Bounds on the spin states of two spin-1 ions bridged by a radical ligand

The cluster has five orbitals and five electrons, with model parameters in eV:
- ions A and B: orbitals d₁ and d₂ at ε = −5.3; U = 4, J = 0.6
- ligand L: orbital π at ε = −0.5; U = 3
Each atom has Σ εᵢnᵢ + U Σ nᵢ↑nᵢ↓, plus Kanamori's (U − 5J/2)nᵢnⱼ − 2J Sᵢ·Sⱼ + J(c†ᵢ↑c†ᵢ↓cⱼ↓cⱼ↑ + h.c.) for each pair of its orbitals. The hopping −t Σσ (c†ᵢσ cⱼσ + h.c.) has t = 0.2 for A(d₁)–L(π) and B(d₁)–L(π).

E(S) is this finite model's lowest energy with total spin S, measured from −17.3 eV, the rounded minimum without hopping. Which spin is lowest, and how much of the Hilbert space does a proof need?

Bounds are rounded outwards (lower ones down, upper ones up, after a tiny safety margin that can shift even round values). Unless stated otherwise, differences and percentages come from the printed numbers, and those marked ≤ are rounded up.

Write n(s) for an atom with n electrons and spin s. The atomic multiplets used below are
- A and B: 1(1/2) at −5.3; 2(1) at −8.4; 2(0) at −7.2; 3(1/2) at −6.9
- L: 0(0) at 0; 1(1/2) at −0.5; 2(0) at 2

Sort the states of spin S into classes by the multiplet on each atom, merging classes that differ by a symmetry of the bond pattern. If a state's parts have lengths xₖ, then ⟨H⟩ ≥ Σ fₖxₖ² − 2Σ τₖₗxₖxₗ, where fₖ is class k's atomic energy and τₖₗ, for l < k, is the norm of the hopping between two classes. So this comparison matrix's lowest eigenvalue bounds E(S) from below. H also conserves the parity of the electron count in each of {A(d₁), L(π), B(d₁)}, A(d₂) and B(d₂), so each parity sector can have its own matrix, and E(S) is at least the least of their bounds. Numerically a lowest state lies in (odd, odd, odd) for S = 1/2, 3/2 and 5/2. There the matrix has eight classes for S = 1/2, five classes for S = 3/2 and one class for S = 5/2.

class | A L B | f | τ to earlier rows, S = 1/2 | τ to earlier rows, S = 3/2 | τ to earlier rows, S = 5/2 | x² at the bound, S = 3/2 | true weight
1 | 2(1) 1(1/2) 2(1) | 0 | – | – | – | 0.972 | 0.972
2 | 2(1) 1(1/2) 2(0) | 1.2 | – | – | no such state | 0.0005 | 0.0005
3 | 3(1/2) 0(0) 2(1) | 2 | 0.283 to 1, 0.141 to 2 | 0.316 to 1, 0.141 to 2 | no such state | 0.024 | 0.024
4 | 2(0) 1(1/2) 2(0) | 2.4 | – | no such state | no such state | – | –
5 | 3(1/2) 0(0) 2(0) | 3.2 | 0.245 to 2, 0.200 to 4 | no such state | no such state | – | –
6 | 3(1/2) 1(1/2) 1(1/2) | 4.6 | 0.200 to 3, 0.200 to 5 | 0.200 to 3 | no such state | 0.00008 | 0.00008
7 | 2(1) 2(0) 1(1/2) | 5.6 | 0.283 to 1, 0.141 to 2, 0.200 to 6 | 0.316 to 1, 0.141 to 2, 0.200 to 6 | no such state | 0.003 | 0.003
8 | 2(0) 2(0) 1(1/2) | 6.8 | 0.245 to 2, 0.200 to 4, 0.200 to 6 | no such state | no such state | – | –

With their entries unrounded, the matrices' lowest eigenvalues are at least −0.0540, −0.0672 and −0.0001. Next, keep all states below a cut in f. Alone they give an upper bound. Keeping their coupling to the rest, whose own block is replaced by floors from its comparison matrix, gives a lower bound. For S = 3/2 the cuts keep 2, 12 and 24 of 24 states. The last row is a verified diagonalization, and the others took 0.1 s in all.

method | E(1/2) | E(3/2) | E(5/2)
classes by charge alone | ≥ −0.080 | ≥ −0.080 | ≥ −0.001
classes by multiplet | ≥ −0.055 | ≥ −0.068 | ≥ −0.001
classes by multiplet and parity | ≥ −0.054 | ≥ −0.068 | ≥ −0.001
cut at 1 eV | [−0.054, 0.001] | [−0.068, 0.001] | [−0.001, 0.001]
cut at 3 eV | [−0.054, −0.039] | [−0.068, −0.049] | [−0.001, 0.001]
cut at 6 eV | [−0.054, −0.053] | [−0.068, −0.067] | [−0.001, 0.001]
all states | [−0.0540, −0.0539] | [−0.0672, −0.0671] | [−0.0001, 0.0001]

For S = 3/2 the multiplet bound in the sector shown is tight to 10⁻⁶ eV before rounding. The ground state is a quartet, and the doublet is 13.1 to 13.3 meV higher. Given its upper bound, the rows down to classes by multiplet already exclude the other spins shown.

With every hopping scaled, the bound by multiplet and parity and a numerical eigenvector give these brackets.

factor | E(1/2) | E(3/2) | E(5/2) | width/|E(3/2)|
0.25 | [−0.00340, −0.00339] | [−0.00424, −0.00423] | [−0.00001, 0.00001] | –
0.5 | [−0.01356, −0.01354] | [−0.01692, −0.01691] | [−0.00001, 0.00001] | ≤0.06%
1.5 | [−0.12072, −0.12035] | [−0.14883, −0.14882] | [−0.00001, 0.00001] | ≤0.01%
2 | [−0.2128, −0.2115] | [−0.25927, −0.25926] | [−0.00001, 0.00001] | ≤0.01%